Charge transfer with three strictly correlated electrons on 8 sites of a Lieb lattice

A finite lattice model has three electrons, at most one per site. The sites are A (2,0), B (2,1), C (0,2), D (1,2), E (2,2), F (3,2), G (2,3), H (2,4):

      A
      B
  C D E F
      G
      H

The softened Coulomb pair energy 500/√(r² + 4) is rounded to w = 224, 204, 177, 167, 144, 139, 112 at squared distances r² = 1, 2, 4, 5, 8, 9, 16. For 0 ≤ x ≤ 1 the mean occupations are ρ = A 1 − x, B 0.4, C x, D 0.1, E 0.2, F x, G 0.3, H 1 − x. A plan is a mixture of configurations (lists of occupied sites) with these means, and V(x) is the least mean repulsion of any plan.

The pair energies are
    B   C   D   E   F   G   H
A 224 144 167 177 167 139 112
B     167 204 224 204 177 139
C         224 177 139 167 144
D             224 177 204 167
E                 224 224 177
F                     204 167
G                         224

Lower bounds. For a potential u on the sites, let c be the least of repulsion minus summed u over the 56 configurations. Averaging over a plan gives V(x) ≥ c + Σ u_i ρ_i(x), a line of slope u_C + u_F − u_A − u_H. Each u below is optimal at the stated x, and a configuration that attains c is in brackets.
1. At x = 0, u = (25, 86, 0, 57, 77, 57, 86, 25) has c = 475 − 136 = 339 (ABH) and Σuρ = 131.3 + 7x, so V ≥ 470.3 + 7x.
2. At x = 1, u = (0, 60, 29, 90, 90, 65, 60, 0) has c = 450 − 94 = 356 (ACF) and Σuρ = 69 + 94x, so V ≥ 425 + 94x.
3. Lines 1 and 2 cross at x ≈ 0.52, where u = (0, 61, 3, 60, 80, 60, 61, 0) has c = 450 − 64 = 386 (ACG) and Σuρ = 64.7 + 63x, so V ≥ 450.7 + 63x.
4. Lines 1 and 3 cross at x = 0.35, where u = (28, 89, 3, 60, 80, 60, 61, 0) has c = 475 − 117 = 358 (ABH) and Σuρ = 103.9 + 35x, so V ≥ 461.9 + 35x.
5. Lines 2 and 3 cross at x ≈ 0.83, where u = (0, 60, 9, 70, 90, 65, 60, 0) has c = 450 − 74 = 376 (ACF) and Σuρ = 67 + 74x, so V ≥ 443 + 74x.

Upper bounds. At both ends, and wherever the highest line changes, a plan attains it:
x = 0: 0.4 ABH + 0.3 AGH + 0.2 AEH + 0.1 ADH costs 0.4·475 + 0.3·475 + 0.2·466 + 0.1·446 = 470.3.
Lines 1 and 4, x = 8.4/28 = 0.3: 0.3 AFH + 0.3 BCG + 0.2 AEH + 0.1 ABH + 0.1 ADH costs 0.3·446 + 0.3·511 + 0.2·466 + 0.1·475 + 0.1·446 = 472.4.
Lines 4 and 3, x = 11.2/28 = 0.4: 0.3 AFH + 0.3 BCG + 0.2 AEH + 0.1 ADH + 0.1 BCF costs 0.3·446 + 0.3·511 + 0.2·466 + 0.1·446 + 0.1·510 = 475.9.
Lines 3 and 5, x = 7.7/11 = 0.7: 0.4 BCF + 0.3 CFG + 0.2 AEH + 0.1 ADH costs 0.4·510 + 0.3·510 + 0.2·466 + 0.1·446 = 494.8.
Lines 5 and 2, x = 18/20 = 0.9: 0.4 BCF + 0.3 CFG + 0.2 CEF + 0.1 ADH costs 0.4·510 + 0.3·510 + 0.2·540 + 0.1·446 = 509.6.
x = 1: 0.4 BCF + 0.3 CFG + 0.2 CEF + 0.1 CDF costs 0.4·510 + 0.3·510 + 0.2·540 + 0.1·540 = 519.
Mixing neighbouring plans attains it in between, so V is exact throughout. Its greatest sag below its end-to-end chord is 13.88, and relative to that the largest gap was 69% with 2 lines and 10% with 3 or 4.

At a kink two potentials are optimal, so their difference stops a combination of counts n from fluctuating:
x | slope | in every optimal plan
0.3 | 7 → 35 | n(GH) = 1
0.4 | 35 → 63 | n(AB) = 1
0.7 | 63 → 74 | 11n(DE) + 7n(C) + 6n(F) + n(AH) = 13, and also n(ABG) = 1
0.9 | 74 → 94 | n(CD) = 1
For any bias b between 7 and 35, V(x) − bx is least at x = 0.3.